First hole band in a continuum model of alternately twisted trilayer WSe₂ at 2°, with a 2 meV bias

Take a moiré period of 9.5 nm and a mass of 0.43 mₑ, rounded so that a wave p = (h, j), in reciprocal vectors 60° apart, costs 52|p|² = 52(h² + hj + j²) meV. Summing over g = (1, 0), (−1, 1), (0, −1), and with illustrative couplings, one valley's holes see −22 Σ cos(g·r + 75°) + 1 in layer 1, −44 Σ cos(g·r − 75°) in layer 2 and −22 Σ cos(g·r + 75°) − 1 in layer 3. Tunnelling out of layer 2 multiplies by −9 Σ exp(iq·r), over q = (−1/3, −1/3), (2/3, −1/3), (−1/3, 2/3). Bloch vector k has p = k + G + K in layers 1 and 3 and k + G − K in layer 2, with K = (1/3, 1/3). G is any reciprocal vector. With bands E₁(k) ≤ E₂(k) ≤ …, bound the first one's width W and the gap Δ = min E₂ − max E₁, and test whether the band is topological.

Bounds not marked as approximate are rounded outwards (lower ones down, upper ones up), scaled squared distances up and margins down. Percentages and bounds on W and Δ come from the printed numbers.

The potential is at least −93.4 and the tunnelling at most 38.2 in norm, so H ≥ 52|p|² − 131.6. Using that on the waves beyond a cutoff, in the Schur complement, gives a lower matrix to set against Ritz's. At Γ and ±K, combine each wave with its turns by 120°, which takes (1, 0) to (−1, 1), and by 240°, weighted by 1, ωᵐ and ω²ᵐ, with ω = exp(2πi/3). H conserves this rotation index m, and the waves with |p|² ≤ 1/3 give these small matrices:

k | m | layer: diagonal entry | size of coupling | lowest level ≤ | with more waves
Γ | 0 | 1: 52/3 + 1 − 22 cos 75° ≈ 12.64; 2: 52/3 − 44 cos 75° ≈ 5.95; 3: 52/3 − 1 − 22 cos 75° ≈ 10.64 | 18, 18 | −16.83 | [−25.03, −25.02]
Γ | 1 | 1: 52/3 + 1 − 22 cos 195° ≈ 39.58; 2: 52/3 − 44 cos 195° ≈ 59.83; 3: 52/3 − 1 − 22 cos 195° ≈ 37.58 | 9, 9 | 32.50 | [1.87, 1.88]
Γ | 2 | 1: 52/3 + 1 − 22 cos 315° ≈ 2.78; 2: 52/3 − 44 cos 315° ≈ −13.78; 3: 52/3 − 1 − 22 cos 315° ≈ 0.78 | 9, 9 | −20.92 | [−33.68, −33.67]
K | 0 | 1: 52/3 + 1 − 22 cos 75° ≈ 12.64; 2: 0; 3: 52/3 − 1 − 22 cos 75° ≈ 10.64 | 9√3, 9√3 | −16.99 | [−39.29, −39.28]
K | 1 | 1: 52/3 + 1 − 22 cos 315° ≈ 2.78; 3: 52/3 − 1 − 22 cos 315° ≈ 0.78 | 0 | 0.78 | [−7.55, −7.54]
K | 2 | 1: 52/3 + 1 − 22 cos 195° ≈ 39.584; 3: 52/3 − 1 − 22 cos 195° ≈ 37.584 | 0 | 37.59 | [5.73, 5.74]
−K | 0 | 1: 1; 2: 52/3 − 44 cos 75° ≈ 5.945; 3: −1 | 9√3, 9√3 | −19.30 | [−29.20, −29.19]
−K | 1 | 2: 52/3 − 44 cos 315° ≈ −13.779 | – | −13.77 | [−33.24, −33.23]
−K | 2 | 2: 52/3 − 44 cos 195° ≈ 59.834 | – | 59.84 | [6.67, 6.68]

In the whole zone |k| ≤ 1/√3, and one lower matrix serves for all levels below −10 if the omitted waves lie higher:

waves | omitted waves at least | upper − lower for E₁ and E₂ at the corners
36 | 52(√(13/3) − 1/√3)² − 131.6 ≈ −14 | no bound
63 | 52(√(19/3) − 1/√3)² − 131.6 ≈ 64 | up to about 1.7
108 | 52(√(31/3) − 1/√3)² − 131.6 ≈ 230 | up to about 0.014
162 | 52(√(49/3) − 1/√3)² − 131.6 ≈ 492 | up to about 9.5×10⁻⁵

The rotations and a mirror with complex conjugation leave 1/6 of the zone, a triangle with corners Γ = (0, 0), K′ = (2/3, −1/3) and K = (1/3, 1/3) (K′ is equivalent to −K). Cut it into cells, and let μ ≤ E₁ be the lower matrix's least eigenvalue. For any point c, μ − 52|k − c|² is concave in k, so its least value at the corners bounds the whole cell. With rounded entries, four triangles give E₁ ≥ −40.71:

corners | μ there | c | 52 × squared distance to c | least difference
Γ, (1/3, −1/6), (1/6, 1/6) | −33.68, −34.82, −37.00 | (0.21, 0.08) | 3.50, 2.38, 0.30 | −37.30
(1/6, 1/6), (1/3, −1/6), K | −37.00, −34.82, −39.29 | (0.33, 0.17) | 1.42, 5.84, 1.42 | −40.71
(1/3, −1/6), (1/2, 0), K | −34.82, −37.06, −39.29 | (0.33, 0.17) | 5.84, 1.51, 1.42 | −40.71
(1/3, −1/6), K′, (1/2, 0) | −34.82, −33.24, −37.06 | (0.46, −0.04) | 2.51, 3.55, 0.25 | −37.33

From above, freeze each cell's lowest state at its centre. Its energy is convex in k, so the corners prove E₁ ≤ −31.04:

corners | frozen state's energy there
Γ, (1/3, −1/6), (1/6, 1/6) | −31.59, −33.37, −35.11
(1/6, 1/6), (1/3, −1/6), K | −36.74, −31.04, −37.46
(1/3, −1/6), (1/2, 0), K | −31.07, −36.80, −37.43
(1/3, −1/6), K′, (1/2, 0) | −33.36, −31.33, −35.31

E₂ is bounded from below like E₁, after adding to the lower matrix a large multiple of the projector on the centre's lowest state, which has rank one. Conversely, E₁ ≤ −39.280 at K, E₁ ≥ −33.240 at K′ and E₂ ≤ −29.197 at K′, so Δ ≤ 4.043 and W ≥ 6.040. The slack is the distance to that, as a share of it. Now bisect the worst cell repeatedly, each half keeping its parent's bound if that is better. Here the corner values and distances aren't rounded.

triangles, at most | min E₁ ≥ | max E₁ ≤ | min E₂ ≥ | W ≤ | slack | time
4 | −40.68 | −31.04 | −29.93 | 9.64 | 60% | 0.7 s
16 | −39.30 | −33.00 | −29.20 | 6.30 | 4.3% | 3.2 s
64 | −39.291 | −33.239 | −29.198 | 6.052 | 0.20% | 4.5 s

So 6.040 ≤ W ≤ 6.052 and 4.041 ≤ Δ ≤ 4.043 meV. The band is isolated, with Δ/W ≥ 0.66, and has m = 2, 0 and 1 at Γ, K and −K. Up to sign, their sum is the Chern number modulo 3, so that is a multiple of 3, perhaps zero.

As the phase varies from its 75°, these are the lowest state's m and the least margin by which it lies below the next:

phase | Γ | K | −K
10° | 0, by 59 | 0, by 59 | 0, by 56
40° | 0, by 45 | 0, by 51 | 0, by 45
70° | 0, by 0.22 | 0, by 26 | 0, by 3.8
100° | 2, by 38 | 0, by 38 | 1, by 29
130° | 2, by 40 | 0, by 40 | 1, by 34
160° | 2, by 30 | 0, by 30 | 1, by 19

So bands 1 and 2 touch at Γ and −K between 70 and 100°.